Local energies for the quantum Fredrickson–Andersen model on a triangle with a tail

The bonds ⟨ij⟩ are 1–2, 1–3, 2–3, 3–4. Each site is 0 or 1 (excited, at energy δ), and at least one is excited. A site flips with amplitude −g times its number of excited neighbours. Enclose the lowest eigenvalue E₀ for
  (a) g = 2; δ = 3
  (b) g = 1; δ = −4

Bounds are rounded outwards (lower ones down, upper ones up). Percentages come from the rounded numbers as printed.

(a) No off-diagonal element is positive, so by Perron–Frobenius some ground state is nonnegative and has every symmetry. Up to the site permutation (1 2), the amplitudes (with their weights) are ψ₁ on 1000 (2), ψ₂ on 0010 (1), ψ₃ on 0001 (1), ψ₄ on 1100 (1), ψ₅ on 1010 (2), ψ₆ on 1001 (2), ψ₇ on 0011 (1), ψ₈ on 1110 (1), ψ₉ on 1101 (1), ψ₁₀ on 1011 (2), ψ₁₁ on 1111 (1). The weight w counts the configurations that share an amplitude. H is symmetric for the squared norm Σ wψ², and ⟨H⟩ = Σ wψ(Hψ)/Σ wψ². On the amplitudes, H acts as
  (Hψ)₁ = 3ψ₁ − 2ψ₄ − 2ψ₅
  (Hψ)₂ = 3ψ₂ − 4ψ₅ − 2ψ₇
  (Hψ)₃ = 3ψ₃ − 2ψ₇
  (Hψ)₄ = −4ψ₁ + 6ψ₄ − 4ψ₈
  (Hψ)₅ = −2ψ₁ − 2ψ₂ + 6ψ₅ − 4ψ₈ − 2ψ₁₀
  (Hψ)₆ = 6ψ₆ − 2ψ₉ − 4ψ₁₀
  (Hψ)₇ = −2ψ₂ − 2ψ₃ + 6ψ₇ − 4ψ₁₀
  (Hψ)₈ = −4ψ₄ − 8ψ₅ + 9ψ₈ − 2ψ₁₁
  (Hψ)₉ = −4ψ₆ + 9ψ₉ − 6ψ₁₁
  (Hψ)₁₀ = −2ψ₅ − 4ψ₆ − 2ψ₇ + 9ψ₁₀ − 4ψ₁₁
  (Hψ)₁₁ = −2ψ₈ − 6ψ₉ − 8ψ₁₀ + 12ψ₁₁
The row sums are −1, −3, 1, −2, −4, 0, −2, −5, −1, −3, −4, so E₀ ≥ −5 (Gershgorin).

For any positive ψ, the lowest level is a weighted average of the entry-by-entry ratios Hψ/ψ, as the overlap of ψ with that nonnegative ground state shows. So the least ratio is a lower bound (Barta), while ⟨H⟩ is an upper bound. ψ = (3, 4, 1, 4, 5, 3, 3, 6, 3, 4, 4) gives Hψ = (−9, −14, −3, −12, −16, −4, −8, −10, −9, −8, −14), with ratios of about −3, −3.5, −3, −3, −3.2, −1.33, −2.67, −1.67, −3, −2, −3.5. The least gives E₀ ≥ −7/2 = −3.5, and ⟨H⟩ = (−54 − 56 − 3 − 48 − 160 − 24 − 24 − 60 − 27 − 64 − 56)/(18 + 16 + 1 + 16 + 50 + 18 + 9 + 36 + 9 + 32 + 16) = −576/221 ≤ −2.6063.

ψ = (8, 12, 3, 10, 13, 6, 8, 14, 8, 9, 10) gives Hψ = (−22, −32, −7, −28, −36, −16, −18, −38, −12, −25, −28), with ratios of about −2.75, −2.67, −2.33, −2.8, −2.77, −2.67, −2.25, −2.71, −1.5, −2.78, −2.8. The least gives E₀ ≥ −14/5 = −2.8, and ⟨H⟩ = (−352 − 384 − 21 − 280 − 936 − 192 − 144 − 532 − 96 − 450 − 280)/(128 + 144 + 9 + 100 + 338 + 72 + 64 + 196 + 64 + 162 + 100) = −3667/1377 ≤ −2.6630.

Hence −2.8 ≤ E₀ ≤ −2.6630, a gap of 2.4% of the trial energy's depth below the best unsymmetrized configuration (at 3). Numerically (uncertified) E₀ ≈ −2.6738, so the lower bound has 92% of the slack.

(b) Now
  (Hψ)₁ = −4ψ₁ − ψ₄ − ψ₅
  (Hψ)₂ = −4ψ₂ − 2ψ₅ − ψ₇
  (Hψ)₃ = −4ψ₃ − ψ₇
  (Hψ)₄ = −2ψ₁ − 8ψ₄ − 2ψ₈
  (Hψ)₅ = −ψ₁ − ψ₂ − 8ψ₅ − 2ψ₈ − ψ₁₀
  (Hψ)₆ = −8ψ₆ − ψ₉ − 2ψ₁₀
  (Hψ)₇ = −ψ₂ − ψ₃ − 8ψ₇ − 2ψ₁₀
  (Hψ)₈ = −2ψ₄ − 4ψ₅ − 12ψ₈ − ψ₁₁
  (Hψ)₉ = −2ψ₆ − 12ψ₉ − 3ψ₁₁
  (Hψ)₁₀ = −ψ₅ − 2ψ₆ − ψ₇ − 12ψ₁₀ − 2ψ₁₁
  (Hψ)₁₁ = −ψ₈ − 3ψ₉ − 4ψ₁₀ − 16ψ₁₁
The row sums are −6, −7, −5, −12, −13, −11, −12, −19, −17, −18, −24, so E₀ ≥ −24.

ψ = (1, 1, 1, 1, 1, 1, 1, 2, 3, 2, 5) gives Hψ = (−6, −7, −5, −14, −16, −15, −14, −35, −53, −38, −99), with ratios of about −6, −7, −5, −14, −16, −15, −14, −17.5, −17.67, −19, −19.8. The least gives E₀ ≥ −99/5 = −19.8, and ⟨H⟩ = (−12 − 7 − 5 − 14 − 32 − 30 − 14 − 70 − 159 − 152 − 495)/(2 + 1 + 1 + 1 + 2 + 2 + 1 + 4 + 9 + 8 + 25) = −495/28 ≤ −17.6785.

ψ = (1, 1, 1, 1, 2, 2, 2, 4, 8, 6, 17) gives Hψ = (−7, −10, −6, −18, −32, −36, −30, −75, −151, −114, −324), with ratios of about −7, −10, −6, −18, −16, −18, −15, −18.75, −18.875, −19, −19.06. The least gives E₀ ≥ −324/17 ≥ −19.0589, and ⟨H⟩ = (−14 − 10 − 6 − 18 − 128 − 144 − 60 − 300 − 1208 − 1368 − 5508)/(2 + 1 + 1 + 1 + 8 + 8 + 4 + 16 + 64 + 72 + 289) = −4382/233 ≤ −18.8068.

Hence −19.0589 ≤ E₀ ≤ −18.8068, a gap of 9.0% of the trial energy's depth below the best unsymmetrized configuration (at −16). Numerically E₀ ≈ −18.9326, so the lower bound has 50% of the slack.